Anisotropic intensity-dependent Rabi model: which of two sectors lies lower

A doublet (σz = ±1, σ₊ = σ₋† = |↑⟩⟨↓|) couples to an untruncated oscillator a. In units of a's quantum,
H = a†a + σz + 0.2(a√(a†a)σ₊ + √(a†a)a†σ₋) + 0.3(√(a†a)a†σ₊ + a√(a†a)σ₋).
E₁ is the lowest energy among the states that H connects to |0,↓⟩ (no quanta), and E₂ the same for |0,↑⟩. Enclose E₂ − E₁.

Bounds are rounded outwards (lower ones down, upper ones up), and pivots are rounded down. Gaps come from the printed numbers.

First sector. a√(a†a)σ₊ annihilates |0,↓⟩, and √(a†a)a†σ₊ and √(a†a)a†σ₋ alternately generate |0,↓⟩, |1,↑⟩, |2,↓⟩, |3,↑⟩, |4,↓⟩, …. In this chain d(n) = ⟨n|H|n⟩ and β(n) = ⟨n−1|H|n⟩², counting sites from 0.
|2j,↓⟩: d(2j) = 2j − 1, β(2j) = 0.04(2j)².
|2j+1,↑⟩: d(2j+1) = (2j+1) + 1 = 2j + 2, β(2j+1) = 0.09(2j+1)².
Thus d = −1, 2, 1, 4, 3, 6, 5, 8, … and β = 0, 0.09, 0.16, 0.81, 0.64, 2.25, 1.44, 4.41, ….

Second sector. a√(a†a)σ₋ annihilates |0,↑⟩, and √(a†a)a†σ₋ and √(a†a)a†σ₊ alternately generate |0,↑⟩, |1,↓⟩, |2,↑⟩, |3,↓⟩, |4,↑⟩, ….
|2j,↑⟩: d(2j) = 2j + 1, β(2j) = 0.09(2j)².
|2j+1,↓⟩: d(2j+1) = (2j+1) − 1 = 2j, β(2j+1) = 0.04(2j+1)².
Thus d = 1, 0, 3, 2, 5, 4, 7, 6, … and β = 0, 0.04, 0.36, 0.36, 1.44, 1, 3.24, 1.96, ….

In the first sector, ψ = (10, −1) has Σψ² = 101 and Σdψ² = −100 + 2 = −98, and the links subtract 2(10√0.09) ≥ 6, so ⟨H⟩ ≤ (−98 − 6)/101 ≤ −1.029. For any weight q > 0, a link can lower the energy by at most qψ(n)² + (β/q)ψ(n−1)², by a completed square. So H ≥ diag R, with R(n) = d(n) − q(n) − β(n+1)/q(n+1) and q(0) = 0. In the second sector, q(2j) = 0.9(2j) and q(2j+1) = 0.5(2j+1) give
R(2j) = 2j + 1 − 0.9(2j) − 0.08(2j+1) = 0.04j + 0.92,
R(2j+1) = 2j − 0.5(2j+1) − 0.1(2j+2) = 0.8j − 0.7.
Beyond site 3, R(n) ≥ R(5) = 0.9 ≥ x = −0.157, so there the pivots of H − x, eliminated inwards by p(n) = d(n) − x − β(n+1)/p(n+1), are at least q(n). From q(4) = 3.6, rounding down:
p(3): 2.157 − 1.44/3.6 → 1.757
p(2): 3.157 − 0.36/1.757 → 2.952
p(1): 0.157 − 0.36/2.952 → 0.035
p(0): 1.157 − 0.04/0.035 → 0.014
All are positive, so E₂ ≥ −0.157 > −1.029 ≥ E₁.

Conversely, for E₂, ψ = (3, −20, 4, −1) has Σψ² = 426 and Σdψ² = 9 + 48 + 2 = 59, and the links subtract 2(60√0.04 + 80√0.36 + 4√0.36) ≥ 124.8, so ⟨H⟩ ≤ (59 − 124.8)/426 ≤ −0.154. For E₁, q(2j) = 0.8(2j) and q(2j+1) = 0.8(2j+1) give
R(2j) = 2j − 1 − 0.8(2j) − 0.1125(2j+1) = 0.175j − 1.1125,
R(2j+1) = 2j + 2 − 0.8(2j+1) − 0.05(2j+2) = 0.3j + 1.1.
Beyond site 3, R(n) ≥ R(4) = −0.7625 ≥ x = −1.032, and from q(4) = 3.2:
p(3): 5.032 − 0.64/3.2 → 4.832
p(2): 2.032 − 0.81/4.832 → 1.864
p(1): 3.032 − 0.16/1.864 → 2.946
p(0): 0.032 − 0.09/2.946 → 0.001
Hence 0.872 ≤ E₂ − E₁ ≤ −0.154 + 1.032 = 0.878.

With more digits, and the two gaps' sum relative to the splitting of about 0.874:
last site kept | E₁ | E₂ | both gaps/splitting | decided | time
1 | [−1.0308, −1.0297] | [−0.24, −0.03] | 0.24 | yes | 8 ms
2 | [−1.03066, −1.03049] | [−0.1580, −0.1491] | 0.010 | yes | 6 ms
3 | [−1.0305637, −1.0305604] | [−0.1566, −0.1551] | 0.0017 | yes | 7 ms
4 | [−1.03056339, −1.03056297] | [−0.156142, −0.156048] | 1.1e-4 | yes | 7 ms
5 | [−1.030563204, −1.030563193] | [−0.1561121, −0.1561023] | 1.1e-5 | yes | 8 ms
So 0.8744510 ≤ E₂ − E₁ ≤ 0.8744610 from the last row, against 1 without the coupling. The last row's upper states have ⟨a†a⟩ ≈ 0.0113 and ⟨σz⟩ ≈ −0.979, against ⟨a†a⟩ ≈ 1.02 and ⟨σz⟩ ≈ −0.868 (uncertified).

With the couplings scaled by λ:
λ | E₂ − E₁
0.25 | [0.991, 0.992]
0.5 | [0.967, 0.968]
0.75 | [0.928, 0.929]
1 | [0.874, 0.875]
1.25 | [0.805, 0.806]
1.5 | [0.720, 0.721]